The vorticity at which a superconducting disc nucleates in a uniform field

The linearized Ginzburg–Landau operator H = (−i∇ − A)² acts on the continuum disc r < 1, with ∂ψ/∂r = 0 at r = 1. The field is B = 8, so A_φ = 4r. Which angular factor e^(imφ) has the lowest level E, and what is E?

Bounds are rounded outwards (lower ones down, upper ones up). Gaps come from the printed numbers.

The enclosed flux is Φ = 4r² quanta, and sector m has the potential (m − Φ)²/r². Since 0 ≤ Φ ≤ 4, any m < 0 or m > 4 has a higher potential everywhere than the nearer of those two, and can't be lowest. Put x = r² and write the radial function as r^|m| f(x). For f > 0 obeying the boundary conditions, a sector's lowest level lies within the range of Hf/f (Barta). When its numerator and denominator are expanded in x^j(1 − x)^(n − j), with n the larger degree, Hf/f is a weighted mean of the ratios of their coefficients. Numerical solutions suggest separating the sectors at 4.2.

m = 2: Hf = −4x f″ − 12f′ − (16 − 16x)f, with f′(1) = −f(1).
  f = 23 − 36x + 31x² − 17x³ + 6x⁴ − x⁵, f′ = −36 + 62x − 51x² + 24x³ − 5x⁴,
  Hf/f = (64 − 48x − 52x² + 192x³ − 228x⁴ + 112x⁵ − 16x⁶)/(23 − 36x + 31x² − 17x³ + 6x⁴ − x⁵).
The ratios are 64/23 ≈ 2.78, 336/102 ≈ 3.29, 668/196 ≈ 3.41, 784/207 ≈ 3.79, 516/126 ≈ 4.10, 168/42 ≈ 4.00, 24/6 ≈ 4.00, all below 4.2.

m = 0: Hf = −4x f″ − 4f′ + 16x f, with f′(1) = 0.
  f = 5 − 7x + 5x² − x³, f′ = −7 + 10x − 3x²,
  Hf/f = (28 − 76x² + 80x³ − 16x⁴)/(5 − 7x + 5x² − x³).
The ratios are 28/5 ≈ 5.60, 112/13 ≈ 8.62, 92/14 ≈ 6.57, 40/8 ≈ 5.00, 16/2 ≈ 8.00, all above 4.2.

m = 1: Hf = −4x f″ − 8f′ − (8 − 16x)f, with f′(1) = −½f(1).
  f = 37 − 57x + 51x² − 26x³ + 8x⁴ − x⁵, f′ = −57 + 102x − 78x² + 32x³ − 5x⁴,
  Hf/f = (160 − 176x − 72x² + 384x³ − 360x⁴ + 136x⁵ − 16x⁶)/(37 − 57x + 51x² − 26x³ + 8x⁴ − x⁵).
The ratios are 160/37 ≈ 4.32, 784/165 ≈ 4.75, 1448/321 ≈ 4.51, 1536/348 ≈ 4.41, 1000/221 ≈ 4.52, 360/78 ≈ 4.62, 56/12 ≈ 4.67, all above 4.2.

m = 3: Hf = −4x f″ − 16f′ − (24 − 16x)f, with f′(1) = −(3/2)f(1).
  f = 32 − 57x + 51x² − 27x³ + 8x⁴ − x⁵, f′ = −57 + 102x − 81x² + 32x³ − 5x⁴,
  Hf/f = (144 − 160x − 192x² + 568x³ − 464x⁴ + 152x⁵ − 16x⁶)/(32 − 57x + 51x² − 27x³ + 8x⁴ − x⁵).
The ratios are 144/32 ≈ 4.50, 704/135 ≈ 5.21, 1168/246 ≈ 4.75, 1080/247 ≈ 4.37, 648/143 ≈ 4.53, 224/45 ≈ 4.98, 32/6 ≈ 5.33, all above 4.2.

m = 4: Hf = −4x f″ − 20f′ − (32 − 16x)f, with f′(1) = −2f(1).
  f = 8 − 17x + 17x² − 9x³ + 2x⁴, f′ = −17 + 34x − 27x² + 8x³,
  Hf/f = (84 − 144x − 60x² + 304x³ − 208x⁴ + 32x⁵)/(8 − 17x + 17x² − 9x³ + 2x⁴).
The ratios are 84/8 ≈ 10.50, 276/23 ≈ 12.00, 204/29 ≈ 7.03, 100/20 ≈ 5.00, 64/7 ≈ 9.14, 8/1 ≈ 8.00, all above 4.2.

So the ground state has m = 2. Polynomials fitted to flatten Hf/f about the numerical energies, checked exactly, for it and for m = 1, which lies about 0.794 higher:
degree | E ≥ | E ≤ | m = 1 level ≥ | ≤ | E's gap/splitting | seconds
3 | 2.6 | 4.6 | 3.7 | 5.2 | 2.5 | 0.01
4 | 3.61 | 3.89 | 4.44 | 4.64 | 0.35 | 0.01
6 | 3.7526 | 3.7554 | 4.5467 | 4.5489 | 0.0035 | 0.02
8 | 3.753993 | 3.754008 | 4.547814 | 4.547826 | 1.9e-5 | 0.03
11 | 3.7540002072 | 3.7540002095 | 4.5478199021 | 4.5478199040 | 2.9e-9 | 0.05

The candidate sectors' lowest levels are about 6.583 (m = 0), 4.548 (m = 1), 3.754 (m = 2), 4.845 (m = 3) and 8.000 (m = 4). The commutator bound H ≥ B would claim 8, which is false here: it omits a boundary term.

The lowest sector as B is scaled:
factor | m | lower | upper
0.3 | 0 | 0.7090 | 0.7091
0.55 | 1 | 1.8994 | 1.8995
0.85 | 2 | 3.3337 | 3.3338
1 | 2 | 3.7540 | 3.7541
1.1 | 2 | 4.2469 | 4.2470